H, 1.5 bohr off the centre of a cavity of radius 2: a moment bootstrap for the energy, and which identities to add

An electron moves at distance a from a nucleus A of charge 1, fixed on the z axis at z = −0.75. Its distance from the point B on that axis at z = 0.75 is b, and a hard wall confines it to b ≤ 2. E is the ground-state energy. In atomic units
  H = −∇²/2 + V, with V = −1/a.
A large variational calculation gives E ≈ 0.46837 (computed). The task is to prove a lower bound without a basis set.

The configurations are |a − b| ≤ 1.5 ≤ a + b with b ≤ 2. Let c = (a² + b² − 2.25)/(2ab), the cosine of the angle between the directions to A and B. The lowest state is unique and has no nodes, so it is a function of a and b. With Δ = ∇²,
  |∇a|² = 1, |∇b|² = 1, ∇a·∇b = c, Δa = 2/a, Δb = 2/b.

Let ψ be the lowest state, ⟨X⟩ the mean of X with weight |ψ|², and g = ∇ ln ψ. For any function f, ⟨f(H − E)⟩ = 0, which after integrating by parts reads
  ⟨f|g|²/2 + f(V − E) − Δf/4⟩ = 0.
For any vector field Y, integrating by parts gives
  ⟨Y·g + div Y/2⟩ = 0,
where div(h∇v) = ∇h·∇v + hΔv. Here Y and ∇f must stay bounded near the charges, have no jumps, and grow at most like a power, so that no boundary term is left. The bootstrap keeps a few of these identities, forgets that they come from a wave function, and allows any probability distribution of the configuration and of g that satisfies them. The bound is the lowest energy of any allowed distribution. An identity that this distribution already satisfies can't improve it alone. One that it violates may not either, if other distributions tie with it. To prove a bound, add the identities with multipliers, so that f and Y become sums. Completing the square in g gives
  ⟨f(V − E) − Δf/4 + div Y/2 − |Y|²/(2f)⟩ ≤ 0, provided that f ≥ 0.
So if the function in these brackets is nowhere negative with E₀ in place of E, then (E − E₀)⟨f⟩ ≥ 0, and E ≥ E₀. “Proved” means that this was verified rigorously for all configurations by Bernstein subdivision. Proved bounds are rounded down, and the gaps and their percentages come from the bounds and E as printed. Limits are for ε → 0⁺, and a vanishing probability can still add to a mean that is large there. The distributions are rounded, so they meet even the kept identities only to within about 3% of their terms.

Each round scans a list of 28 simple identities for single additions, taking each f with its matching Y. It also looks for groups, by adding all the identities up to some degree and, if they gain, dropping the least useful in turn. It sets aside additions that gain too little, are numerically doubtful, or would bring more than 6 new identities or 17 in all. Of the rest it keeps the one with the largest estimate of ln(old gap/new gap)/(n + 1), even if another has a better bound. Here n is the number of identities added, and the gap is to the computed E. Any other additions shown are picked afterwards, and only if their bounds are worse and don't nearly tie. The tests on the distributions also come afterwards, and play no part in the choice.

Start with (1), (2) and (3):
  (1) f = 1: ⟨|g|²⟩/2 − ⟨1/a⟩ − E = 0.
  (2) Y = ∇a: ⟨∇a·g⟩ + ⟨1/a⟩ = 0.
  (3) Y = ∇b: ⟨∇b·g⟩ + ⟨1/b⟩ = 0.
With f = 1 and Y = ∇a, E ≥ −0.5 is proved, which leaves a gap of 0.97 to the computed E.
The allowed distribution with the lowest energy is about this one (computed), which no wave function has:
  probability 0.75 at a = 1.5, b = 2 (at the wall, on the side of A), with g = −∇a
  probability 0.15 at a = 0.5, b = 2 (at the wall, on the axis, on the side of A), with g = −∇a
  probability 0.1 at a = 0.5, b = 1 (between A and B), with g = −∇a

Round 1. Some of the candidate identities, tested on this distribution with E = −0.5:
  (4) Y = b∇a: ⟨b∇a·g⟩ + ⟨b/a⟩ + ⟨c⟩/2 = 0.
    Here the left side is −1.90 + 1.80 + 0.28 ≈ 0.18.
  (5) f = b³: ⟨b³|g|²⟩/2 − 3⟨b⟩ − ⟨b³/a⟩ − E⟨b³⟩ = 0.
    Here the left side is 3.65 − 5.70 − 6.60 + 3.65 ≈ −5.00.
  (6) Y = b³∇a: ⟨b³∇a·g⟩ + ⟨b³/a⟩ + 3⟨b²c⟩/2 = 0.
    Here the left side is −7.30 + 6.60 + 3.75 ≈ 3.05.
  (7) Y = b³∇b: ⟨b³∇b·g⟩ + 5⟨b²⟩/2 = 0.
    Here the left side is −5.10 + 9.25 ≈ 4.15.
  (8) Y = b∇b: ⟨b∇b·g⟩ + 3/2 = 0.
    Here the left side is −1.20 + 1.50 ≈ 0.30.
Adding identities to those kept so far would give (computed):
  (4): no gain (meaning under about 1% of what is left to gain)
  (5), (6) and (7): E ≥ −0.24
  (8): no gain
Keep (5), (6) and (7). Leaving one of them out would give, for example (computed):
  (5) and (6) alone: E ≥ −0.36
  (5) and (7) alone: E ≥ −0.41
With f = 1 − 0.11b³ and Y = (0.832 − 0.06b³)∇a + (0.05 − 0.03b³)∇b, E ≥ −0.26 is proved, which leaves a gap of 0.73.

Round 2. Some of the candidate identities:
  (9) Y = b²∇b: ⟨b²∇b·g⟩ + 2⟨b⟩ = 0.
  (10) Y = a∇a: ⟨a∇a·g⟩ + 3/2 = 0.
  (11) Y = ab∇a: ⟨ab∇a·g⟩ + 3⟨b⟩/2 + ⟨ac⟩/2 = 0.
  (12) f = b: ⟨b|g|²⟩/2 − ⟨1/b⟩/2 − ⟨b/a⟩ − E⟨b⟩ = 0.
Adding identities to those kept so far would give (computed):
  (8): E ≥ −0.23
  (9): E ≥ −0.22
  (10): E ≥ −0.05
  (11): E ≥ −0.14
  (4), (8) and (12): E ≥ −0.14
Keep (10). With f = 1 − 0.11b³ and Y = (0.8 − 0.13a − 0.05b³)∇a + (0.27 − 0.03b³)∇b, E ≥ −0.07 is proved, which leaves a gap of 0.54.

Round 3. Some of the candidate identities:
  (13) Y = a∇b: ⟨a∇b·g⟩ + ⟨a/b⟩ + ⟨c⟩/2 = 0.
  (14) f = b²: ⟨b²|g|²⟩/2 − 3/2 − ⟨b²/a⟩ − E⟨b²⟩ = 0.
  (15) Y = b²∇a: ⟨b²∇a·g⟩ + ⟨b²/a⟩ + ⟨bc⟩ = 0.
  (16) Y = a²∇b: ⟨a²∇b·g⟩ + ⟨a²/b⟩ + ⟨ac⟩ = 0.
  (17) f = a: ⟨a|g|²⟩/2 − ⟨1/a⟩/2 − 1 − E⟨a⟩ = 0.
Adding identities to those kept so far would give (computed):
  (8): E ≥ −0.02
  (4), (8), (13), (14) and (15): E ≥ 0.14
  (16): E ≥ −0.01
  (13) and (17): E ≥ 0.01
Keep (4), (8), (13), (14) and (15). Leaving one of them out would give, for example (computed):
  (4), (8), (13) and (15) alone: E ≥ 0.05
  (4), (8), (13) and (14) alone: E ≥ 0.10
With f = 1 + 1.2b² − 0.712b³ and Y = (1.31 − 0.3a − 0.8b + 1.4b² − 0.58b³)∇a + (−0.23 + 0.23a + 1.2b − 0.3b³)∇b, E ≥ 0.12 is proved, which leaves a gap of 0.35.
One more round was tried, but did not end in a better proved bound.

With 12 identities, the gap is 36% of the first one.